A ferromagnet with one antiferromagnetic bond on an open ladder of three rungs

For spins ½, Dᵢⱼ = 1/4 − Sᵢ·Sⱼ projects a pair on its singlet. Up to which K is the polarized state, of energy 0, a ground state?
  (a) H = 4D₁₂ + 2D₁₃ + D₂₄ + D₃₄ + 2D₃₅ + 4D₅₆ − K·D₄₆
  (b) H = 3D₁₂ + 2D₂₄ + 3D₃₄ + 2D₃₅ + 2D₄₆ + 3D₅₆ − K·D₁₃
  (c) H = 3D₁₂ + D₁₃ + D₂₄ + D₃₅ + D₄₆ + 3D₅₆ − K·D₃₄
  (d) H = D₁₃ + D₂₄ + D₃₄ + D₃₅ + D₄₆ + D₅₆ − K·D₁₂

Bounds are rounded outwards (lower ones down, upper ones up).

(a) By the octopus inequality of Caputo, Liggett and Richthammer, a star of positive couplings obeys Σᵢ JᵢDₖᵢ ≥ Σ JᵢJⱼDᵢⱼ/ΣJ, summed over the pairs of its ends, just as a star of conductances equals a mesh. Remove sites 1, 2, 3 and 5 in turn:
  4D₁₂ + 2D₁₃ ≥ (4/3)D₂₃
  (4/3)D₂₃ + D₂₄ ≥ (4/7)D₃₄, making (11/7)D₃₄
  (11/7)D₃₄ + 2D₃₅ ≥ (22/25)D₄₅
  (22/25)D₄₅ + 4D₅₆ ≥ (44/61)D₄₆
So H ≥ (44/61 − K)D₄₆, whatever the number of flipped spins.

One flipped spin with amplitudes cᵢ has 2⟨ψ|Dᵢⱼ|ψ⟩ = (cᵢ − cⱼ)². Take the network's voltages, in reverse order: c₄ = 61, c₆ = 0,
  c₅ = (50c₆ + 11c₄)/61 = 11
  c₃ = (11c₄ + 14c₅)/25 = 33
  c₂ = (3c₄ + 4c₃)/7 = 45
  c₁ = (2c₂ + c₃)/3 = 41
Then 2⟨ψ|H|ψ⟩ = 4·4² + 2·8² + 16² + 28² + 2·22² + 4·11² − 61²K = 2684 − 3721K. The threshold is exactly K = 44/61 ≈ 0.7213.

Subtracting the mean of c leaves this unchanged, and makes the squared norm 8637 − 191²/6 = 15341/6. At K = 1, then, the ground-state energy is at least 44/61 − 1 = −17/61 ≥ −0.2787 and at most (2684 − 3721)/(2·(15341/6)) ≤ −0.2027. Numerically (uncertified) it is −0.211.

(b) Remove sites 2, 5, 6 and 4 in turn:
  3D₁₂ + 2D₂₄ ≥ (6/5)D₁₄
  2D₃₅ + 3D₅₆ ≥ (6/5)D₃₆
  (6/5)D₃₆ + 2D₄₆ ≥ (3/4)D₃₄, making (15/4)D₃₄
  (6/5)D₁₄ + (15/4)D₃₄ ≥ (10/11)D₁₃
So H ≥ (10/11 − K)D₁₃.

The voltages are c₁ = 33, c₃ = 0,
  c₄ = (25c₃ + 8c₁)/33 = 8
  c₆ = (5c₄ + 3c₃)/8 = 5
  c₅ = (2c₃ + 3c₆)/5 = 3
  c₂ = (3c₁ + 2c₄)/5 = 23
Then 2⟨ψ|H|ψ⟩ = 3·10² + 2·15² + 3·8² + 2·3² + 2·3² + 3·2² − 33²K = 990 − 1089K. The threshold is exactly K = 10/11 ≈ 0.9091.

The squared norm becomes 1716 − 72²/6 = 852. At K = 1, then, the ground-state energy is at least 10/11 − 1 = −1/11 ≥ −0.0910 and at most (990 − 1089)/(2·852) = −33/568 ≤ −0.0580. Numerically it is −0.059.

(c) Remove sites 1, 2, 5 and 6 in turn:
  3D₁₂ + D₁₃ ≥ (3/4)D₂₃
  (3/4)D₂₃ + D₂₄ ≥ (3/7)D₃₄
  D₃₅ + 3D₅₆ ≥ (3/4)D₃₆
  (3/4)D₃₆ + D₄₆ ≥ (3/7)D₃₄, making (6/7)D₃₄
So H ≥ (6/7 − K)D₃₄.

The voltages are c₃ = 7, c₄ = 0,
  c₆ = (4c₄ + 3c₃)/7 = 3
  c₅ = (c₃ + 3c₆)/4 = 4
  c₂ = (4c₄ + 3c₃)/7 = 3
  c₁ = (3c₂ + c₃)/4 = 4
Then 2⟨ψ|H|ψ⟩ = 3·1² + 3² + 3² + 3² + 3² + 3·1² − 7²K = 42 − 49K. The threshold is exactly K = 6/7 ≈ 0.8571.

The squared norm becomes 99 − 21²/6 = 51/2. At K = 1, then, the ground-state energy is at least 6/7 − 1 = −1/7 ≥ −0.1429 and at most (42 − 49)/(2·(51/2)) = −7/51 ≤ −0.1372. Numerically it is −0.1375.

(d) Remove sites 5, 6, 3 and 4 in turn:
  D₃₅ + D₅₆ ≥ (1/2)D₃₆
  (1/2)D₃₆ + D₄₆ ≥ (1/3)D₃₄, making (4/3)D₃₄
  D₁₃ + (4/3)D₃₄ ≥ (4/7)D₁₄
  (4/7)D₁₄ + D₂₄ ≥ (4/11)D₁₂
So H ≥ (4/11 − K)D₁₂.

The voltages are c₁ = 11, c₂ = 0,
  c₄ = (7c₂ + 4c₁)/11 = 4
  c₃ = (3c₁ + 4c₄)/7 = 7
  c₆ = (2c₄ + c₃)/3 = 5
  c₅ = (c₃ + c₆)/2 = 6
Then 2⟨ψ|H|ψ⟩ = 4² + 4² + 3² + 1² + 1² + 1² − 11²K = 44 − 121K. The threshold is exactly K = 4/11 ≈ 0.3636.

The squared norm becomes 247 − 33²/6 = 131/2. At K = 1, then, the ground-state energy is at least 4/11 − 1 = −7/11 ≥ −0.6364 and at most (44 − 121)/(2·(131/2)) = −77/131 ≤ −0.5877. Numerically it is −0.601.